Choosing moments to bound the energy of a C₁₂H₁₀ hydrocarbon with two squares in the Pariser–Parr–Pople model

The molecule is C₁₂H₁₀, with the SMILES C=CC(=C)C=C1C=C2C1=CC2=C. Its 12 carbons, numbered in that order, have one π orbital each, and the 13 bonds are 1–2–3–4, 5–6–…–12, 3–5, 6–9 and 8–11. The Hamiltonian is H = −t Σ hᵢⱼ + U Σ nᵢ↑nᵢ↓ + Σ Vᵢⱼ(nᵢ − 1)(nⱼ − 1), where hᵢⱼ = Σσ (c†ᵢσ cⱼσ + h.c.) hops along a bond. Here t = 2.4 eV and U = 11.26 eV. The geometry is idealized as flat, with bonds of 1.4 Å, regular rings, radial bonds from the rings and 120° angles in the chains; 1–2–3–5, 2–3–5–6 and 3–5–6–9 are trans. The last sum has each pair of atoms once. At r Å apart, Vᵢⱼ is Ohno's form U/√(1 + (Ur/14.4)²) rounded to 0.01 eV, which at the shortest distances gives 7.59 eV at 1.40 Å, 6.11 eV at 1.98 Å and 5.25 eV at 2.425 Å.

E₀ is the lowest energy of this finite lattice model with 12 π electrons. Which of 12 families of constraints raise a lower bound on it most cheaply?

Bounds are rounded outwards (lower ones down, upper ones up), and in the table of candidates, shares between 1.5% and 2% are rounded down. Unless stated otherwise, gaps and percentages come from the printed numbers.

The Hückel levels are ±6.099, ±4.593, ±3.263, ±1.853, ±1.343 and ±0.840 eV, so 12 free electrons close a shell below a gap of 1.680 eV, at a total of −35.98 eV. With the interaction, the best determinant found, which breaks spin symmetry with |n↑ − n↓| up to 0.53, gives E₀ ≤ −23.6216 eV, and a Lanczos vector of spin 0 over 853,776 determinants gives E₀ ≤ −25.5770 eV. Their difference, 1.9554 eV, serves as the correlation energy.

A ground state makes the matrix ⟨A†B⟩ positive semidefinite for A, B in any list of operators, and has ⟨A†(Σnᵢ − 12)⟩ = 0, so the least ⟨H⟩ under these conditions is a lower bound. The first list has 1, cᵢσ, nᵢ, nᵢ↑nᵢ↓, cᵢ↑cᵢ↓, the spins Sᵢ and their adjoints. Averaging over spin rotations and particle–hole conjugation leaves 312 unknown moments, and the bound is −35.9816 eV, which up to rounding is no better than dropping the interaction. No state has the optimal moments found. They make atom 2 empty, single and double with probabilities p₀ = 0.000, p₁ = 1.000 and p₂ = 0.000, for which Cauchy–Schwarz limits √(⟨h₁₂⟩² + ⟨h₂₃⟩²) to √(8p₁)(√p₀ + √p₂) = 0.00, yet they have √(1.825² + 0.802²) = 1.99.

At atom 3 the equations of motion are
  [c₃↑, H] = −2.4c₂↑ − 2.4c₄↑ − 2.4c₅↑ + 11.26n₃↓c₃↑ + φc₃↑,
  [n₃↓c₃↑, H] = 11.26n₃↓c₃↑ + φn₃↓c₃↑ − 2.4(n₃↓c₂↑ − S⁻₃c₂↓ + c†₂↓c₃↑c₃↓) − 2.4(n₃↓c₄↑ − S⁻₃c₄↓ + c†₄↓c₃↑c₃↓) − 2.4(n₃↓c₅↑ − S⁻₃c₅↓ + c†₅↓c₃↑c₃↓),
where φ = 7.59(n₂ − 1) + 7.59(n₄ − 1) + 7.59(n₅ − 1) + 5.25(n₁ − 1) + … is the potential of the other atoms.
They suggest some of these 12 candidates, each taken together with adjoints, spin-rotated images and i ↔ j:
- Hubbard operators: nᵢ↓cᵢ↑ on the 12 atoms
- hops: Σσ c†ᵢσ cⱼσ on the 13 bonds
- triplet pairs: cᵢ↑cⱼ↑ on the 13 bonds
- spin-dressed electrons: Sᶻᵢcⱼ↑ + S⁻ᵢcⱼ↓ on the 13 bonds
- charge-dressed electrons: nᵢcⱼ↑ on the 13 bonds
- pair-dressed holes: c†ⱼ↓cᵢ↑cᵢ↓ on the 13 bonds
- spin-3/2 operators: S⁺ᵢcⱼ↓ on the 13 bonds
- spin twists: Sᵢ×Sⱼ on the 13 bonds
- distant spin dressings: Sᶻᵢcₖ↑ + S⁻ᵢcₖ↓ on the 15 pairs i, k two bonds apart
- distant pair dressings: c†ₖ↓cᵢ↑cᵢ↓ on the 15 pairs i, k two bonds apart
- two-site density matrices: ρ ⪰ 0 on the 13 bonds
- three-site density matrices: ρ ⪰ 0 on the 19 connected triples

Each round tries every candidate left. The table gives the share of the remaining gap that it closes, and in brackets the moments that it adds. Of those that close at least 2% and a third of the round's largest share, the best per added moment is kept. A row ends when its family is kept. We stop after six rounds. Figures for sets whose bounds aren't printed use unrounded values.

candidate | round 1 | round 2 | round 3 | round 4 | round 5 | round 6
Hubbard operators | 55% (96) | 42% (83)
hops | 43% (286) | 30% (286) | 30% (286) | 23% (286)
triplet pairs | 0% (78) | 0% (78) | 0% (78) | 0% (78) | 0.3% (59) | 0% (59)
spin-dressed electrons | 0% (280) | 28% (267) | 15% (397) | 22% (633) | 45% (614)
charge-dressed electrons | 42% (280) | 23% (267) | 45% (397)
pair-dressed holes | 32% (248) | 14% (248) | 1.6% (378) | 19% (633) | 16% (614) | 23% (850)
spin-3/2 operators | 0% (188) | 1% (175) | 0% (175) | 0% (175) | 4% (156) | 5% (118)
spin twists | 0% (78) | 3% (78) | 0% (78) | 0% (78) | 11% (78) | 1.9% (78)
distant spin dressings | 0% (348) | 1.9% (348) | 6% (498) | 11% (820) | 20% (820) | 18% (1028)
distant pair dressings | 0% (374) | 0.3% (374) | 6% (524) | 4% (846) | 4% (846) | 4% (1100)
two-site density matrices | 26% (13)
three-site density matrices | 50% (689) | 33% (676) | 23% (646) | 6% (551) | 23% (475) | 23% (399)

round | added | moments | largest block | seconds for the kept set | E₀ ≥ | gap/correlation energy
1 | two-site density matrices | 325 | 13 | 0.3 | −33.3072 | 395%
2 | Hubbard operators | 408 | 24 | 0.4 | −30.0710 | 230%
3 | charge-dressed electrons | 805 | 50 | 0.6 | −28.0618 | 127%
4 | hops | 1091 | 50 | 1.3 | −27.4949 | 98%
5 | spin-dressed electrons | 1705 | 76 | 3.8 | −26.6315 | 54%
6 | three-site density matrices | 2104 | 76 | 7.6 | −26.3839 | 41%

The spin-dressed electrons work together with the two-site density matrices: they raise the bound by under 0.001 eV in round 1, but by 2.182 eV in round 2. Once the charge-dressed electrons are in, the gain from three-site density matrices falls from 1.030 eV to 0.158 eV. Leaving one family out of the final set multiplies its gap by 1.00 (two-site density matrices), 1.48 (Hubbard operators), 1.61 (charge-dressed electrons), 2.2 (hops), 1.84 (spin-dressed electrons) and 1.31 (three-site density matrices).

Here are some uncertified moments of the optima found, beside the trial state's. Spin correlations are left out where the energy needn't fix them yet.

moment | round 1 | round 2 | round 6 | trial state
⟨n₁↑n₁↓⟩ | 0.114 | 0.162 | 0.157 | 0.160
⟨n₂↑n₂↓⟩ | 0.114 | 0.182 | 0.178 | 0.180
⟨n₃↑n₃↓⟩ | 0.068 | 0.208 | 0.199 | 0.198
⟨n₄↑n₄↓⟩ | 0.065 | 0.136 | 0.139 | 0.151
⟨n₅↑n₅↓⟩ | 0.061 | 0.172 | 0.174 | 0.173
⟨n₆↑n₆↓⟩ | 0.064 | 0.205 | 0.199 | 0.193
⟨n₇↑n₇↓⟩ | 0.062 | 0.184 | 0.173 | 0.172
⟨h₁₂⟩ | 1.679 | 1.726 | 1.722 | 1.741
⟨h₂₃⟩ | 1.046 | 0.817 | 0.729 | 0.694
⟨h₃₄⟩ | 1.336 | 1.455 | 1.455 | 1.553
⟨h₃₅⟩ | 1.036 | 0.987 | 0.924 | 0.802
⟨h₅₆⟩ | 1.301 | 1.325 | 1.345 | 1.448
⟨h₆₇⟩ | 0.958 | 0.868 | 0.845 | 0.751
⟨h₆₉⟩ | 0.897 | 0.860 | 0.780 | 0.667
⟨S₁·S₂⟩ | – | – | −0.440 | −0.443
⟨S₂·S₃⟩ | – | – | −0.088 | −0.076
⟨S₃·S₄⟩ | – | – | −0.330 | −0.361
⟨S₃·S₅⟩ | – | – | −0.144 | −0.104
⟨S₅·S₆⟩ | – | – | −0.288 | −0.319
⟨S₆·S₇⟩ | – | – | −0.120 | −0.093

With the multipliers checked in interval arithmetic, the families kept give −26.3839 ≤ E₀ ≤ −25.5770 eV. For the plain Hubbard model on the same graph, in units of t, here is the bracket with the first list and Hubbard operators, and the share of it that one more family closes.

model | Hubbard, U = 1t | Hubbard, U = 2t | Hubbard, U = 4t
E₀ ≤ | −12.259 | −10.044 | −6.970
E₀ ≥ | −12.441 | −10.595 | −8.094
hops | 0% | 0% | 0%
triplet pairs | 0% | 0% | 0%
spin-dressed electrons | 52% | 55% | 56%
charge-dressed electrons | 18% | 15% | 15%
pair-dressed holes | 10% | 8% | 6%
spin-3/2 operators | 0% | 0% | 0%
spin twists | 0% | 0% | 0%
distant spin dressings | 43% | 41% | 35%
distant pair dressings | 12% | 8% | 3%
two-site density matrices | 0% | 0% | 0%
three-site density matrices | 5% | 10% | 18%